Bottom of the lowest band, from local energies, in a rectangular lattice with plane group pm

A particle in the infinite continuum has H = −∇² + V, where

V = 0.1 C₁ − 0.05 C₂ − 0.05 C₃
C₁ = cos y
C₂ = cos x cos y
C₃ = cos x sin y

The coordinates are the phases bᵢ·r of the cell's reciprocal basis, so ∇² = ∂x² + 0.5∂y², with energies in units of ħ²b₁²/2m. Reciprocal vectors G = (h, j) have integer entries, and |G|² = h² + 0.5j². Bound the least energy E₀, which is measured from V's mean.

Bounds are rounded outwards (lower ones down, upper ones up). Percentages come from the printed numbers.

Term by term V ≥ −(0.1×1 + 0.05×1 + 0.05×1) = −0.2, and subdividing the cell proves V ≥ v = −0.159. To improve on E₀ ≥ −0.159, write H = (∇ + ∇S)†·(∇ + ∇S) + ε, with S real and periodic. Here ε = V + ∇²S − |∇S|² is the local energy of exp(−S). The first term is nonnegative and annihilates exp(−S), so min ε ≤ E₀ ≤ max ε (Barta).

Build S from C₁, C₂ and C₃. Each symmetrized wave C below has −∇²C = tC, so its coefficient in ∇Cᵢ·∇Cⱼ is that in CᵢCⱼ times (tᵢ + tⱼ − t)/2.

wave | t | size at most
C₁ | 0.5 | 1
C₂ | 1.5 | 1
C₃ | 1.5 | 1
C₄ = cos x | 1 | 1
C₅ = cos 2y | 2 | 1
C₆ = sin 2y | 2 | 1
C₇ = cos x cos 2y | 3 | 1
C₈ = cos x sin 2y | 3 | 1
C₉ = cos 2x | 4 | 1
C₁₀ = cos 2x cos 2y | 6 | 1
C₁₁ = cos 2x sin 2y | 6 | 1

C₁² = 1/2 + (1/2) C₅, so |∇C₁|² = 1/4 − (1/4) C₅
C₁C₂ = (1/2) C₄ + (1/2) C₇, so ∇C₁·∇C₂ = (1/4) C₄ − (1/4) C₇
C₁C₃ = (1/2) C₈, so ∇C₁·∇C₃ = −(1/4) C₈
C₂² = 1/4 + (1/4) C₅ + (1/4) C₉ + (1/4) C₁₀, so |∇C₂|² = 3/8 + (1/8) C₅ − (1/8) C₉ − (3/8) C₁₀
C₂C₃ = (1/4) C₆ + (1/4) C₁₁, so ∇C₂·∇C₃ = (1/8) C₆ − (3/8) C₁₁
C₃² = 1/4 − (1/4) C₅ + (1/4) C₉ − (1/4) C₁₀, so |∇C₃|² = 3/8 − (1/8) C₅ − (1/8) C₉ + (3/8) C₁₀

For S = s₁C₁ + s₂C₂ + s₃C₃, ε has mean −0.25 s₁² − 0.375 s₂² − 0.375 s₃², and its terms include C₁ times 0.1 − 0.5 s₁, C₂ times −0.05 − 1.5 s₂ and C₃ times −0.05 − 1.5 s₃.

The coefficients 0.2, −1/30 and −1/30 would make ∇²S cancel V. Tuned for a term-by-term estimate, S = 0.2 C₁ − 0.033 C₂ − 0.033 C₃ gives
ε = −0.01081675 − 0.0005 C₂ − 0.0005 C₃ + 0.0033 C₄ + 0.01 C₅ − 0.00027225 C₆ − 0.0033 C₇ − 0.0033 C₈ + 0.00027225 C₉ + 0.00081675 C₁₁.
The waves add up to at most 0.02227 in size, so E₀ ≥ −0.0331.

Tuned for the true minimum, S = 0.17 C₁ − 0.036 C₂ − 0.032 C₃ gives
ε = −0.008095 + 0.015 C₁ + 0.004 C₂ − 0.002 C₃ + 0.00306 C₄ + 0.007191 C₅ − 0.000288 C₆ − 0.00306 C₇ − 0.00272 C₈ + 0.00029 C₉ + 0.000102 C₁₀ + 0.000864 C₁₁.
At (π, 3π/2), ε ≈ −0.0232, and subdivision proves −0.0235 ≤ ε ≤ 0.020 everywhere.

Since min ε is concave in S, it can be maximized numerically, and then proved by subdivision. The listed waves join S in order of their terms' sizes in the last ε above. The shortfall is measured from the upper end of −0.0106714 ≤ E₀ ≤ −0.0106713, which Ritz's method and a Schur complement give in 481 fully symmetric functions (the ground state is positive, so it has that symmetry).

waves in S | rounded coefficients of C₁, C₂, C₃ | E₀ ≥ | relative shortfall | time
C₁, C₂ and C₃ | 0.17, −0.037, −0.032 | −0.0229 | 115% | 21 ms
+ C₄, C₅ | 0.19, −0.032, −0.033 | −0.0147 | 38% | 22 ms
+ C₇, C₈, C₁₁ | 0.20, −0.032, −0.033 | −0.0119 | 12% | 53 ms
+ C₆, C₉, C₁₀ | 0.20, −0.033, −0.033 | −0.01163 | 9.0% | 50 ms
+ 11 more from the previous row's ε | 0.20, −0.033, −0.033 | −0.010766 | 0.89% | 0.1 s
+ 22 more from the previous row's ε | 0.20, −0.033, −0.033 | −0.010743 | 0.67% | 0.1 s

The dual of the first row minimizes the energy over densities subject only to the uncertainty relation ⟨−∇²⟩ ≥ (1/16) ⟨C₁⟩²/⟨1/4 − (1/4) C₅⟩ and those for other mixtures of C₁, C₂ and C₃. These means are uncertified:

mean of | relaxed density | ground state
C₁ | −0.34 | −0.19
C₂ | 0.11 | 0.02
C₃ | 0.022 | 0.016
−∇² | 0.018 | 0.010

Second-order perturbation theory gives −0.1²×(1/2)/0.5 − 0.05²×(1/4)/1.5 − 0.05²×(1/4)/1.5 ≈ −0.01083, which is provably too low, by about 1.5% of |E₀|.